Vibrational levels v = 0 to 7 of ¹²C⁸⁰Se

The ¹Σ⁺ state of ¹²C⁸⁰Se, not rotating, is modelled in cm⁻¹ on the whole line by

H = −5.235 d²/dx² + V, V = 50300y² + 1000y³ + 2000y⁴ + 2000y⁵ + 2000y⁶, y = 1 − e⁻ˣ < 1.

Here x = 1.8(r − 1.694) for a bond length r in Å, and the reduced mass 10.433 u gives the kinetic coefficient K = 5.235. V was fitted to CCSD(T)/def2-TZVPP energies from 1.48 to 1.98 Å (rms error 3 cm⁻¹ about its unrounded minimum) and made to keep a single well outside that range; the rounded numbers define H.

Enclose the eigenvalues E₀ < … < E₇. Could a single Morse curve have these 8 levels? All claims are about this model, not about experiment.

Bounds, including derived ones and any figure marked "at least", are rounded outwards (lower ones down, upper ones up). Unless stated otherwise, widths and differences come from the printed numbers.

A lower bound on E₇ from a trial function needs one on E₈ first. The Morse curve M = 50500(y + 0.0013)² − 23 lies under V, since V − M ≈ 22.91 − 131.3y − 200y² + 1000y³ + 2000y⁴ + 2000y⁵ + 2000y⁶ is never negative for y ≤ 1 (Sturm's theorem). Its levels, 1029.67(v + ½) − 5.235(v + ½)² − 23, are lower bounds by the min–max principle: E₀ ≥ 490.5, E₁ ≥ 1509.7, E₂ ≥ 2518.4, E₃ ≥ 3516.7, E₄ ≥ 4504.5, E₅ ≥ 5481.8, E₆ ≥ 6448.6, E₇ ≥ 7405.0 and E₈ ≥ 8350.9.

As trial functions take φ_v = exp(−(98 − v)x − 98.4e⁻ˣ) L_v^(196 − 2v)(196.8e⁻ˣ), with L a Laguerre polynomial. They are the eigenfunctions of a Morse curve close to 50688(y + 0.00102)², and their mean energies ε and variances σ² are rational. Kato's inequalities, ε − σ²/(β − ε) ≤ E_v ≤ ε + σ²/(ε − α) for E_(v−1) ≤ α < ε < β ≤ E_(v+1), pass each level's best bound so far to its neighbour. Going down, the first step is 7432.2742 − 338.26/(8350.9 − 7432.2742) for E₇. Going up from E₀ ≤ 512.064, the first step is 1528.8254 + 109.87/1016.7614 for E₁.

v | ε | σ² | lower | upper
0 | 512.0634 | 45.09 | 512.019 | 512.064
1 | 1528.8254 | 109.87 | 1528.716 | 1528.934
2 | 2536.1207 | 135.06 | 2535.985 | 2536.255
3 | 3533.9992 | 130.58 | 3533.867 | 3534.131
4 | 4522.5086 | 115.32 | 4522.390 | 4522.626
5 | 5501.6951 | 117.67 | 5501.573 | 5501.816
6 | 6471.6028 | 175.87 | 6471.419 | 6471.785
7 | 7432.2742 | 338.26 | 7431.905 | 7432.627

Lehmann's method uses all functions at once: if (H − λ)(H − 8350.9) is negative on a j-dimensional space, at least j levels lie between λ and 8350.9, and as at most 8 lie below that, E_(8−j) > λ. Take exp(−(91 + k)x − 98.4e⁻ˣ) for k = 0, …, N − 1, which span φ₀ to φ₇ at N = 8. With Ritz values from above, the widths for some of the levels, in parts per million of the fundamental (1017 cm⁻¹), are as follows. The first row is the table above, and the others are taken before rounding. Only the first row's time includes optimizing the exponents.

functions | E₀ | E₁ | E₃ | E₅ | E₆ | E₇ | time
one each | 44 | 210 | 260 | 240 | 360 | 710 | 900 ms
N = 8 | <0.001 | <0.001 | 0.0087 | 29 | 65 | 290 | 7 ms
N = 12 | <0.001 | <0.001 | <0.001 | 0.0015 | 0.0049 | 7.9 | 10 ms
N = 16 | <0.001 | <0.001 | <0.001 | <0.001 | <0.001 | <0.001 | 20 ms

For v = 3 and 4, ε is provably below E_v (by up to 0.0080), so the mean alone would have been a false upper bound. The best of these enclosures for ¹²C⁸⁰Se, rounded outwards, are:

v | E_v | E_v − 2E_(v−1) + E_(v−2)
0 | [512.0215, 512.0216] | –
1 | [1528.8039, 1528.8040] | –
2 | [2536.1174, 2536.1175] | [−9.4691, −9.4687]
3 | [3534.0072, 3534.0073] | [−9.4239, −9.4235]
4 | [4522.5163, 4522.5164] | [−9.3809, −9.3805]
5 | [5501.6853, 5501.6854] | [−9.3403, −9.3399]
6 | [6471.5528, 6471.5529] | [−9.3017, −9.3013]
7 | [7432.1551, 7432.1552] | [−9.2654, −9.2650]

A Morse spectrum has equal second differences, so these levels are not one. Extrapolating it from the lowest three gives 21E₂ − 35E₁ + 15E₀ for v = 7. That lies in [7430.6479, 7430.6550], and is too low by at least 1.5 cm⁻¹.

Gaps and ratios use the printed bounds unless stated. Intermediate decimals and uncertified values are each rounded from full precision.